Certified correlations of the spin-1 Heisenberg chain with single-ion anisotropy and a field along z

Each site n ∈ ℤ has a spin Sₙ of length 1 (ħ = 1), and

H = Σₙ [Sₙ·Sₙ₊₁ + (Sᶻₙ)² − 1.5 Sᶻₙ].

Bound the mean of O = SᶻₙSᶻₙ₊₁, averaged over n, in every ground state, and then other correlations.

Bounds, including those on probabilities, are rounded outwards (lower ones down, upper ones up). Widths and probabilities come from the printed bounds.

The spectrum of O runs from −1 to 1. A matrix-product state of bond dimension χ = 48 has energy at most U = −1.0408 per site. A ground state of H is a trial state for H + tΣₙO, so if that operator's energy is at least L(t), then t⟨O⟩ ≥ L(t) − U.

For t = 1, that operator is the sum of the translates of

K = 0.5 S₁·S₂ + 0.5 S₂·S₃ + 0.3 (Sᶻ₁)² + 0.4 (Sᶻ₂)² + 0.3 (Sᶻ₃)² − 0.33 Sᶻ₁ − 0.84 Sᶻ₂ − 0.33 Sᶻ₃ + 0.5 Sᶻ₁Sᶻ₂ + 0.5 Sᶻ₂Sᶻ₃.

The lowest sectors of K begin at −1.454 for total Sᶻ = −1, −1.455 for 0 and −1.4585 for 1. So ⟨O⟩ ≥ (−1.459 + 1.0408)/1 ≥ −0.419.

For t = −1, take

K = 0.5 S₁·S₂ + 0.5 S₂·S₃ + 0.1 (Sᶻ₁)² + 0.8 (Sᶻ₂)² + 0.1 (Sᶻ₃)² − 0.3 Sᶻ₁ − 0.9 Sᶻ₂ − 0.3 Sᶻ₃ − 0.5 Sᶻ₁Sᶻ₂ − 0.5 Sᶻ₂Sᶻ₃.

The lowest sectors of K begin at −0.888 for total Sᶻ = 0, −1.110 for 1 and −1.059 for 2. So ⟨O⟩ ≤ (−1.110 + 1.0408)/(−1) ≤ 0.070.

Averaged over translations, any state's density matrix on S₁…S₅ has equal marginals on its first and last four spins. Minimizing the energy over all such matrices, at round values of t picked with hindsight from the optimization below, gives:

t | L(t) | ⟨O⟩
−1 | −1.049 | ≤ 0.009
−0.5 | −1.040 | ≤ −0.001
−0.2 | −1.0624 | ≤ 0.108
0.5 | −1.177 | ≥ −0.273
1 | −1.303 | ≥ −0.263
2 | −2.150 | ≥ −0.555

With t optimized for each side, and shown rounded, the interval closes as follows. Each row rests on separate certificates, which are not printed. Widths are fractions of the operator's spectral range.

cluster | L(0) | best t (lower, upper) | ⟨O⟩ | width | time
S₁S₂ | −1.415 | 2.6, −1.75 | −0.839 to 0.120 | 48% | 0.06 s
S₁S₂S₃ | −1.170 | 0.89, −1.25 | −0.365 to 0.048 | 21% | 0.1 s
S₁…S₄ | −1.12501 | 0.80, −0.8429 | −0.297 to 0.011 | 15% | 0.2 s
S₁…S₅ | −1.088 | 0.80, −0.60 | −0.253 to −0.005 | 12% | 0.8 s

Without any U, S₁…S₅ allows −1 to 1; with U = −0.774 (χ = 1), −0.528 to 0.232; with U = −1.01 (χ = 2), −0.290 to 0.039; with U = −1.0354 (χ = 4), −0.260 to 0.004.

The same method bounds other means. The last two columns, from the density matrix that gives L(0) and from the trial state, are uncertified.

operator | spectral range | proved on S₁…S₅ | width | at L(0) | trial state
Sₙ·Sₙ₊₁ | 3 | −1.323 to −0.952 | 12% | −1.208 | −1.121
(Sᶻₙ)² | 1 | 0.345 to 0.555 | 21% | 0.447 | 0.456
Sᶻₙ | 2 | 0.124 to 0.374 | 13% | 0.217 | 0.251
SᶻₙSᶻₙ₊₁ | 2 | −0.253 to −0.005 | 12% | −0.144 | −0.113
SˣₙSˣₙ₊₁ + SʸₙSʸₙ₊₁ | 2.828 | −1.117 to −0.926 | 6.8% | −1.064 | −1.008
SᶻₙSᶻₙ₊₂ | 2 | −0.028 to 0.160 | 9.4% | 0.041 | 0.072
SˣₙSˣₙ₊₂ + SʸₙSʸₙ₊₂ | 2.828 | 0.598 to 1.007 | 14% | 0.839 | 0.738
SᶻₙSᶻₙ₊₃ | 2 | −0.095 to 0.171 | 13% | 0.038 | 0.050
SˣₙSˣₙ₊₃ + SʸₙSʸₙ₊₃ | 2.828 | −1.007 to −0.475 | 19% | −0.829 | −0.630

These averages over n have consequences. The spin Sₙ has z component 0 with mean probability 44.5 to 65.5%. The signs of ⟨SᶻₙSᶻₙ₊₂⟩ and ⟨SᶻₙSᶻₙ₊₃⟩ stay open.